Lower bounds from smaller clusters, for charges (+2, −1, +2, −3) of masses (10, 10, 1.5, 1)

Four point charges move in continuous three-dimensional space, with H = Σ pᵢ²/2mᵢ + Σᵢ<ⱼ qᵢqⱼ/rᵢⱼ and ħ = 1. Particles 1 to 4 have charges +2, −1, +2, −3 and masses 10, 10, 1.5, 1. E is the bottom of the spectrum, at zero total momentum. Labels such as 12 name groups of particles. Bound E by splitting H.

Bounds are rounded outwards (lower ones down, upper ones up), with each ν in the sums over pairs rounded down. Gaps, and percentages of them, come from the printed numbers.

If H is split into pieces, E is at least the sum of their ground energies. An attraction −g/r with kinetic energy νk²/2, where the momentum k is conjugate to the separation, has the ground energy −g²/(2ν). An isolated pair has ν = 1/mᵢ + 1/mⱼ:
attracting pairs | g | ν | energy alone
12 | 2 | 0.2 | −10
14 | 6 | 1.1 | −16.36
23 | 2 | 23/30 | −60/23
34 | 6 | 5/3 | −10.8

Drop the repulsions (13, 24) and divide each particle's kinetic energy equally among its attractions. Rounded down, the pairs get ν₁₂ = 0.1; ν₁₄ = 0.55; ν₂₃ = 0.3833; ν₃₄ = 5/6, so E ≥ −½[4/0.1 + 36/0.55 + 4/0.3833 + 36/(5/6)] ≥ −79.546. Better, particle 1 gives all to 12; 2 gives all to 12; 3 gives 0.36 to 23 and 0.64 to 34; 4 gives 0.71 to 14 and 0.29 to 34. Then ν₁₂ = 0.2; ν₁₄ = 0.71; ν₂₃ = 0.24; ν₃₄ = 0.7166, and E ≥ −½[4/0.2 + 36/0.71 + 4/0.24 + 36/0.7166] ≥ −68.805.

At zero total momentum p₁ can be eliminated, and any combination Σcₙpₙ with cⱼ − cᵢ = 1 (and c₁ = 0) is conjugate to the separation of i and j. A semidefinite program picks
k₁₂ = p₂ + 0.462p₃ + 0.257p₄, ν₁₂ = 0.1808
k₁₄ = 0.097p₂ + 0.337p₃ + p₄, ν₁₄ = 0.884
k₂₃ = −0.155p₂ + 0.845p₃ + 0.184p₄, ν₂₃ = 0.337
k₃₄ = −0.048p₂ − 0.587p₃ + 0.413p₄, ν₃₄ = 1.12
To three decimals, Σνk² is 0.2p₂² + 0.766p₃² + 1.098p₄² + 0.2p₂·p₃ + 0.201p₂·p₄ + 0.2p₃·p₄, and twice the kinetic energy is 0.2p₂² + 0.767p₃² + 1.1p₄² + 0.2p₂·p₃ + 0.2p₂·p₄ + 0.2p₃·p₄. Unrounded, the latter minus the former is positive semidefinite. So E ≥ −½[4/0.1808 + 36/0.884 + 4/0.337 + 36/1.12] ≥ −53.431.

A triple can also keep part of a repulsion. Each takes a positive part of the kinetic form, which fixes its three ν (rounded here, with their shares of the isolated values; the rest of each is spent in triples that lack that pair). Its energy is at least inf (hφ)/φ for its Hamiltonian h and any φ > 0 (Barta). Here log φ is a polynomial of 255 terms in compactified distances, and Bernstein expansions verify the infimum. With optimized shares:
124: potential −1.64/r₁₂ − 2.82/r₁₄ + 2.19/r₂₄, with ν₁₂ = 0.1576 (79%), ν₁₄ = 0.4120 (37%), ν₂₄ = 0.3041 (28%). Its pair 14 alone would have −9.651, and the triple is above −9.7113.
123: potential −0.36/r₁₂ − 0.76/r₂₃ + 0.56/r₁₃, with ν₁₂ = 0.04040 (20%), ν₂₃ = 0.14611 (19%), ν₁₃ = 0.04912 (6.4%). Its pair 23 alone would have −1.977, and the triple is above −1.9894.
234: potential −1.24/r₂₃ − 1.2/r₃₄ + 0.81/r₂₄, with ν₂₃ = 0.3950 (52%), ν₃₄ = 0.3787 (23%), ν₂₄ = 0.0099 (0.90%). Its pair 23 alone would have −1.946, and the triple is above −2.9695.
134: potential −3.18/r₁₄ − 4.8/r₃₄ + 3.44/r₁₃, with ν₁₄ = 0.6763 (61%), ν₃₄ = 1.1894 (71%), ν₁₃ = 0.1730 (23%). Its pair 34 alone would have −9.686, and the triple is above −10.6129.
So E ≥ −9.7113 − 1.9894 − 2.9695 − 10.6129 ≥ −25.284.

From above, 200 correlated Gaussians give E ≤ −23.186, in ball arithmetic. Relative to that energy:
pieces | E ≥ | gap | seconds
pairs, equal shares | −79.546 | 243% | –
pairs, tuned shares | −68.805 | 197% | –
pairs, mixed momenta | −53.431 | 130% | 0.04
triples | −25.284 | 9.0% | 100
Thus −25.284 ≤ E ≤ −23.186, from the row for triples. Triples close 93% of the gap that pairs leave.

The rest is uncertified. The triples' own trial energies add up to −25.163, so up to about 5.8% of their gap comes from bounding them, and the rest from the splitting. With the repulsions dropped, the best triples would give about −51.9. In the Gaussian state the repulsion is 9.24 (13) and 8.55 (24), or 59% of the pairs' gap of 30.245. Each triple's mean in that state exceeds its bound. The last column is the loss, relative to |E|, of the best splitting without that triple and its copies.
triple | mean | excess, over all copies | loss without it
124 | −9.2814 | 0.4299 | 20%
123 | −1.7732 | 0.2162 | 1.3%
234 | −2.1841 | 0.7854 | 5.1%
134 | −9.9478 | 0.6651 | 43%

The relaxations' optimal ⟨1/r⟩, beside the Gaussian state's:
pairs | coupling | pairs' optimum | triples' optimum | Gaussians
12 | −2 | 11.1 | 7.6 | 8.65
13 | +4 | dropped | 2.1 | 2.31
14 | −6 | 6.79 | 4.1 | 3.68
23 | −2 | 5.93 | 3.1 | 2.41
24 | +3 | dropped | 2.2 | 2.85
34 | −6 | 5.36 | 3.2 | 3.33